A four-state model of the electron repulsion of diphosphorus, bounded by hand

Diphosphorus, P₂, has a bond of 1.89 Å along z. Take the Coulomb Hamiltonian Ĥ of 10 electrons (20 more are frozen) in 8 orbitals: 4σg² 4σu² 5σg² 2πu⁴ of Hartree–Fock (RHF) in cc-pVTZ, and the 3 virtual combinations closest to the STO-3G space. A is the electron repulsion, Σ1/r_ij over pairs of the 10 active electrons (in Eh).

Keep only the RHF determinant Φ and the normalized parts 2πu² → 2πg² of ĤΦ, 4σu → 5σu of AΦ and 5σg 2πu → 2πg 5σu of ĤΦ. In that order, rounding defines a finite model. With rows separated by semicolons, the energy above Φ's, in 0.01 Eh, is
H = [0, 20, 0, 17; 20, 77, 0, 19; 0, 0, 81, 13; 17, 19, 13, 110],
and A = 14.4612 + 0.01B, with
B = [0, 20, 35, 17; 20, 56, 0, 19; 35, 0, 61, 13; 17, 19, 13, 91].
Enclose ⟨B⟩ in the lowest eigenvector ψ of H, whose eigenvalue is E₀. Bounds are rounded outwards.

The bounds on s² and 2sΔ, and the second proof's energy U, are rounded up before they are used. Widths and the percentage come from the printed numbers.

Without its first row and column, H has Gershgorin discs that start at 77 − 19 = 58, 81 − 13 = 68 and 110 − 19 − 13 = 78. By interlacing, its second eigenvalue is at least β = 58. The discs of B give −72 ≤ B ≤ 140. A trial vector with mean energy U and variance σ² is within an angle of ψ whose sine s obeys s² ≤ σ²/(σ² + (β − U)²). If B has mean b and variance Δ² in it, splitting ψ along and across it gives b − 2sΔ − s²(b + 72) ≤ ⟨B⟩ ≤ b + 2sΔ + s²(140 − b).

Φ itself has U = b = 0, σ² = 20² + 17² = 689 and Δ² = 20² + 35² + 17² = 1914. So s² ≤ 689/(689 + 58²) ≈ 0.170, 2sΔ ≤ 36.1, and ⟨B⟩ lies in [−49, 60].

First-order perturbation theory gives (1, −20/77, 0/81, −17/110), and 20 times that rounds to v = (20, −5, 0, −3). Then v·v = 434, Hv = (−151, −42, −39, −85) and Bv = (−151, 63, 661, −28), so U = −2555/434 ≈ −5.8871, σ² = 33311/434 − U² ≈ 42.096, b = −3251/434 ≈ −7.491 and Δ² = 464475/434 − b² ≈ 1014. So s² ≤ 42.096/(42.096 + 63.887²) ≈ 0.0103, 2sΔ ≤ 6.47, and ⟨B⟩ lies in [−15, 1].

Correcting each entry but the first by its residual over H_ii − U gives (20, −5 + 71.4/82.9, 39/86.9, −3 + 102.7/115.9), and 5 times that rounds to v = (100, −21, 2, −11). Then v·v = 10566, Hv = (−607, 174, 19, 117) and Bv = (−537, 615, 3479, 326), so U = −65603/10566 ≈ −6.208878, σ² = 412775/10566 − U² ≈ 0.51618, b = −63243/10566 ≈ −5.986 and Δ² = 12876311/10566 − b² ≈ 1183. So s² ≤ 0.51618/(0.51618 + 64.209²) ≈ 0.000126, 2sΔ ≤ 0.773, and ⟨B⟩ lies in [−6.8, −5.1].

A second proof needs no gap. If H + λB − L is positive, its mean in ψ gives λ⟨B⟩ ≥ L − E₀ ≥ L − U, with U = −6.2088 from the last v. Each L is just under the lowest eigenvalue of H + λB, found numerically, at the best of 12 round λ of each sign. For λ = 0.02 and L = −6.3434 that matrix is [6.3434, 20.4, 0.7, 17.34; 20.4, 84.4634, 0, 19.38; 0.7, 0, 88.5634, 13.26; 17.34, 19.38, 13.26, 118.1634]. Eliminating from the last row up, exactly but shown rounded, leaves [3.79883, 17.55606, −1.24585; 17.55606, 81.28488, −2.17477; −1.24585, −2.17477, 87.0754], then [3.781, 17.52495; 17.52495, 81.23057], and finally 3.781 − 17.52495²/81.23057 ≈ 0.0001. All pivots are positive, so ⟨B⟩ ≥ (−6.3434 + 6.2088)/0.02 = −6.73.

For λ = −0.02 and L = −6.0937 that matrix is [6.0937, 19.6, −0.7, 16.66; 19.6, 81.9737, 0, 18.62; −0.7, 0, 85.8737, 12.74; 16.66, 18.62, 12.74, 114.2737]. Eliminating from the last row up, exactly but shown rounded, leaves [3.66483, 16.88538, −2.55737; 16.88538, 78.93972, −2.07588; −2.55737, −2.07588, 84.45336], then [3.58739, 16.82252; 16.82252, 78.88869], and finally 3.58739 − 16.82252²/78.88869 ≈ 9×10⁻⁵. All pivots are positive, so ⟨B⟩ ≤ (−6.0937 + 6.2088)/(−0.02) = −5.755.

The second proof's interval is 1.7 times narrower than the first proof's best. Together they put ⟨B⟩ in [−6.73, −5.755], and this model's ⟨A⟩ in [14.3939, 14.40365] Eh. Diagonalization (uncertified) gives E₀ = −6.2131, a second eigenvalue of 66.7 against β = 58, and ⟨B⟩ = −6.246, of whose size the width is 16%. With all ¹Ag states of these orbitals, ⟨A⟩ would be 14.353; the bounds cover neither the truncation nor the rounding.